Sharing the kinetic energy among the terms of the potential −1/√r + 0.25 ln r + r³

In the continuum in three dimensions, H = −∇² + V(r) (ħ = 1, mass ½), with V(r) = −1/√r + 0.25 ln r + r³. Bound the lowest level E for ℓ = 0, ℓ = 2 and ℓ = 4 by splitting H into three one-term problems. Errors, in brackets, are relative to the kinetic energy.

Bounds are rounded outwards (lower ones down, upper ones up), and the scaled levels ε are rounded down. Errors come from the printed numbers.

Give each term a share x of T = −∇². The lowest level of a sum is at least the sum of the lowest levels, which by scaling are ε/x^(1/3) for −1/√r, 0.25[ε − ½ ln(0.25/x)] for 0.25 ln r and x^(3/5) ε for r³. Each ε is the level for coefficients of unit size. It depends on λ, where the centrifugal term is (λ² − ¼)/r². Validated node counts bound ε from below. The best shares make ⟨T⟩ equal in the pieces' own ground states. Next, λ²/r² can have its own shares y, so that a piece's kinetic part is proportional to x(−d²/dr² − 1/(4r²)) + yλ²/r², and its own λ is λ√(y/x). The best y make the pieces agree on ⟨1/r²⟩ too. Moments are uncertified, as is a piece's slack, which is its energy in the true state minus its lowest level. Errors are measured from the middle of the true level's interval.

For ℓ = 0, λ = 0.5, and the true level has 2.29768 < E < 2.29769, ⟨T⟩ ≈ 2.25 and ⟨1/r²⟩ ≈ 3.00. With ε = −0.438042, 1.04433 and 3.45056, equal shares give −0.632 + 0.297 + 1.785, or E ≥ 1.45 (38%), and ⟨T⟩ ≈ 0.632, 0.375 and 3.21. Shares 0.129, 0.0556 and 0.8154 give −0.8669 + 0.0732 + 3.0529, or E ≥ 2.259 (1.7%), with ⟨T⟩ ≈ 2.24, 2.25 and 2.25, and ⟨1/r²⟩ ≈ 3.97, 3.66 and 2.83. With both kinds of share:
term | x | y | own λ | ε | level | ⟨1/r²⟩ | share of slack
−1/√r | 0.085 | 0.21 | 0.78591 | −0.376723 | −0.8568 | 3.03 | 67%
0.25 ln r | 0.044 | 0.0791 | 0.67040 | 1.1742 | 0.0764 | 3.03 | 20%
r³ | 0.871 | 0.7109 | 0.45172 | 3.32498 | 3.0606 | 3.03 | 13%
This sums to E ≥ 2.280 (0.79%), so y removes 54% of the error. The radial function exp(−½(r/b)²) has ⟨H⟩ ≈ 1.5/b² − 1.022766/√b + 0.00456125 + 0.25 ln b + 2.25676b³. At b = 0.816 that is 2.25274 − 1.13222 − 0.04627 + 1.22618, so E ≤ 2.3005 (0.13%). The radial function exp(−½(r/b)^2.1) has ⟨H⟩ ≈ 1.626797/b² − 1.039135/√b − 0.00386731 + 0.25 ln b + 1.98651b³. At b = 0.851 that is 2.24633 − 1.12644 − 0.04420 + 1.22428, so E ≤ 2.3000 (0.10%).

For ℓ = 2, λ = 2.5, and the true level has 8.373188 < E < 8.373189, ⟨T⟩ ≈ 5.63 and ⟨1/r²⟩ ≈ 0.629. With ε = −0.221506, 2.0133 and 9.14901, equal shares give −0.319 + 0.539 + 4.733, or E ≥ 4.95 (61%), and ⟨T⟩ ≈ 0.319, 0.375 and 8.52. Shares 0.0388, 0.0222 and 0.939 give −0.6543 + 0.2007 + 8.8100, or E ≥ 8.356 (0.31%), with ⟨T⟩ ≈ 5.62, 5.63 and 5.63, and ⟨1/r²⟩ ≈ 0.721, 0.700 and 0.625. With both kinds of share:
term | x | y | own λ | ε | level | ⟨1/r²⟩
−1/√r | 0.016 | 0.0479 | 4.3256 | −0.162894 | −0.64645 | 0.630
0.25 ln r | 0.012 | 0.0267 | 3.7291 | 2.33708 | 0.20470 | 0.629
r³ | 0.972 | 0.9254 | 2.4393 | 8.96449 | 8.81303 | 0.630
This sums to E ≥ 8.3712 (0.035%), so y removes 88% of the error. The radial function r² exp(−½(r/b)^2.2) has ⟨H⟩ ≈ 4.3403164/b² − 0.8059836/√b + 0.112745 + 0.25 ln b + 5.206034b³. At b = 0.878 that is 5.630311 − 0.860159 + 0.080218 + 3.523632, so E ≤ 8.37401 (0.015%).

For ℓ = 4, λ = 4.5, and the true level has 14.905058 < E < 14.905059, ⟨T⟩ ≈ 9.45 and ⟨1/r²⟩ ≈ 0.375. With ε = −0.159171, 2.49711 and 15.5358, equal shares give −0.230 + 0.660 + 8.036, or E ≥ 8.46 (68%), and ⟨T⟩ ≈ 0.230, 0.375 and 14.5. Shares 0.0205, 0.0132 and 0.9663 give −0.5816 + 0.2566 + 15.2195, or E ≥ 14.894 (0.12%), with ⟨T⟩ ≈ 9.46, 9.47 and 9.45, and ⟨1/r²⟩ ≈ 0.411, 0.404 and 0.374. With both kinds of share:
term | x | y | own λ | ε | level | ⟨1/r²⟩
−1/√r | 0.0074 | 0.0235 | 8.0192 | −0.112275 | −0.576155 | 0.375
0.25 ln r | 0.0063 | 0.0149 | 6.9205 | 2.87858 | 0.259531 | 0.376
r³ | 0.9863 | 0.9616 | 4.4433 | 15.3475 | 15.220996 | 0.375
This sums to E ≥ 14.90437 (0.0073%), so y removes 94% of the error. The radial function r⁴ exp(−½(r/b)^2.2) has ⟨H⟩ ≈ 7.0703153/b² − 0.7142762/√b + 0.1711497 + 0.25 ln b + 9.408167b³. At b = 0.865 that is 9.449451 − 0.767995 + 0.134893 + 6.089103, so E ≤ 14.90546 (0.0042%).